Is there a gap in a qubit chain with the move 0100 ↔ 1000?

Each site of an infinite chain has the states |0⟩, |1⟩, and H = Σhᵢ, where hᵢ acts on 4 consecutive sites as P₁ + 2P₂, with orthogonal projectors on
P₁: |0100⟩ − 3|1000⟩
P₂: the span of |0001⟩, |0011⟩, |0111⟩
Bound Δ, the infimum of the positive spectrum over all finite defects and domain walls between zero-energy states.

All bounds are rounded outwards (lower ones down, upper ones up). The percentage width comes from the printed bounds, as does the percentage after “at least”, which is rounded down.

The moves conserve the count N(1). Up to period 3, the repeating patterns on which no term acts are 0, 1, 01 and 011.

Upper bounds. H maps a finite defect in such patterns only to other shapes and positions of it, and any positive level among these is at least Δ (z is the Bloch phase per step, tried at ±1). A search of hundreds of defects for low levels gave these examples:
- …111 000 111… and …111 0100 111… form a closed class, which stays in place. On it 10H = [[69,−3], [−3,41]]. Here the lowest level is (55 − √205)/10 ≤ 4.069.
- …000 1 000… only hops, in steps of 1. On it 10H = 30 − 3z − 3z⁻¹. At z = 1 this is 12/5.
- …111 00 0101… and …111 010 0101… form a closed class, which stays in place. On it 10H = [[29,−3], [−3,1]]. Here the lowest level is (15 − √205)/10 ≤ 0.0682179.

On 5 sites, h₁+h₂ splits the strings on which it acts into connected classes:
00001 (and 6 more with this spectrum): 2
00011 (and 1 more with this spectrum): 4
00100 01000 10000: [[1,−3,0], [−3,10,−3], [0,−3,9]]/10, eigenvalues 0, 7/10, 13/10
01001 10001: [[1,−3], [−3,29]]/10, characteristic polynomial 5x² − 15x + 1, eigenvalues (15 − √205)/10, (15 + √205)/10
10100 11000: [[1,−3], [−3,9]]/10, eigenvalues 0, 1

On 7 sites, h₁+h₂+h₃+h₄ has these lowest classes:
0000001 (and 31 more with this spectrum): 2
0000100 0001000 0010000 0100000 1000000: [[21,−3,0,0,0], [−3,30,−3,0,0], [0,−3,10,−3,0], [0,0,−3,10,−3], [0,0,0,−3,9]]/10, eigenvalues 0.539, 0.928, 1.39, 2.02, …
0010010 0100010 1000010 (and 1 more with this spectrum): [[1,−3,0], [−3,30,−3], [0,−3,29]]/10, characteristic polynomial 100x³ − 600x² + 911x − 60, eigenvalues 0.0690, 2.66, 3.27
0010100 0011000 (and 5 more with this spectrum): [[1,−3], [−3,29]]/10, characteristic polynomial 5x² − 15x + 1, eigenvalues (15 − √205)/10, (15 + √205)/10
0100100 0101000 0110000 1000100 1001000 1010000 1100000: [[2,−3,0,−3,0,0,0], [−3,10,−3,0,0,0,0], [0,−3,9,0,0,0,0], [−3,0,0,30,−3,0,0], [0,0,0,−3,10,−3,0], [0,0,0,0,−3,10,−3], [0,0,0,0,0,−3,9]]/10, eigenvalues 0.0601, 0.539, 0.705, 0.930, …
1010100 1011000 (and 1 more with this spectrum): [[1,−3], [−3,9]]/10, eigenvalues 0, 1
1100100 1101000 1110000: [[1,−3,0], [−3,10,−3], [0,−3,9]]/10, eigenvalues 0, 7/10, 13/10

Lower bounds. Let εₘ be the least nonzero level of m consecutive terms with open ends. Terms more than 3 apart commute, so their products are ≥ 0, and ‖h‖ ≤ 2. Squaring the block and adding its translates, as Knabe did, then gives Δ ≥ (mεₘ − 3² × 2)/(m − 3), which no length below makes positive. More flexibly, a semidefinite program makes Σᵢⱼhᵢhⱼ/(m − |i − j|) − γΣhᵢ/m + Y⊗1 − 1⊗Y ≥ 0 on the block, where Y acts on the excited states of m − 1 terms, within each class of strings that they connect. Over all translates Y cancels and only distant products are missing, so H² ≥ γH and Δ ≥ γ.
m | largest matrix | εₘ ≥ | in the class of | unknowns in Y | γ | seconds
4 | 7 | 0.0601 | 0100100 | 51 | fails (≈ −0.47) | 0.07
5 | 12 | 0.00648 | 01100100 | 149 | none | 0.1
6 | 18 | 0.00648 | 101100100 | 395 | 0.0682178 | 1
7 | 30 | 0.00648 | 0101100100 | – | not run | 0.2
8 | 55 | 0.00648 | 00101100100 | – | not run | 0.2
9 | 88 | 0.00648 | 010101100100 | – | not run | 0.4

What mattered at m = 6. Each version of that inequality is limited by a worst block state (uncertified), whose products at distance 0, 1, … add up to about the best γ, in units of its energy. With Y = 0 it has ≈0, 40, ≈0, ≈0, 59, 1% of its energy on successive terms, whereas Y forces equal shares.
version | % of its energy in the leading parts of h | products by distance | γ
Y = 0 | P₁: 60, P₂: 40 | 1.397, −0.067, ≈0, −2.594, ≈0, ≈0 | none
no products beyond distance 3 | P₁: 63, P₂: 37 | 1.373, −0.917, ≈0, −0.917 | none
full | P₁: 67, P₂: 33 | 1.3254, −1.2572, ≈0, ≈0, ≈0, ≈0 | 0.0682178

So 0.0682178 ≤ Δ ≤ 0.0682179, a width of under 0.001% of the upper bound. The level ε₉ ≤ 0.00649, with ≈0, ≈0, ≈0, ≈0, 29, ≈0, ≈0, 65, 6% of its energy on successive terms (averaged over its degenerate states), lies at least 90% below Δ: the ends put it inside the bulk gap.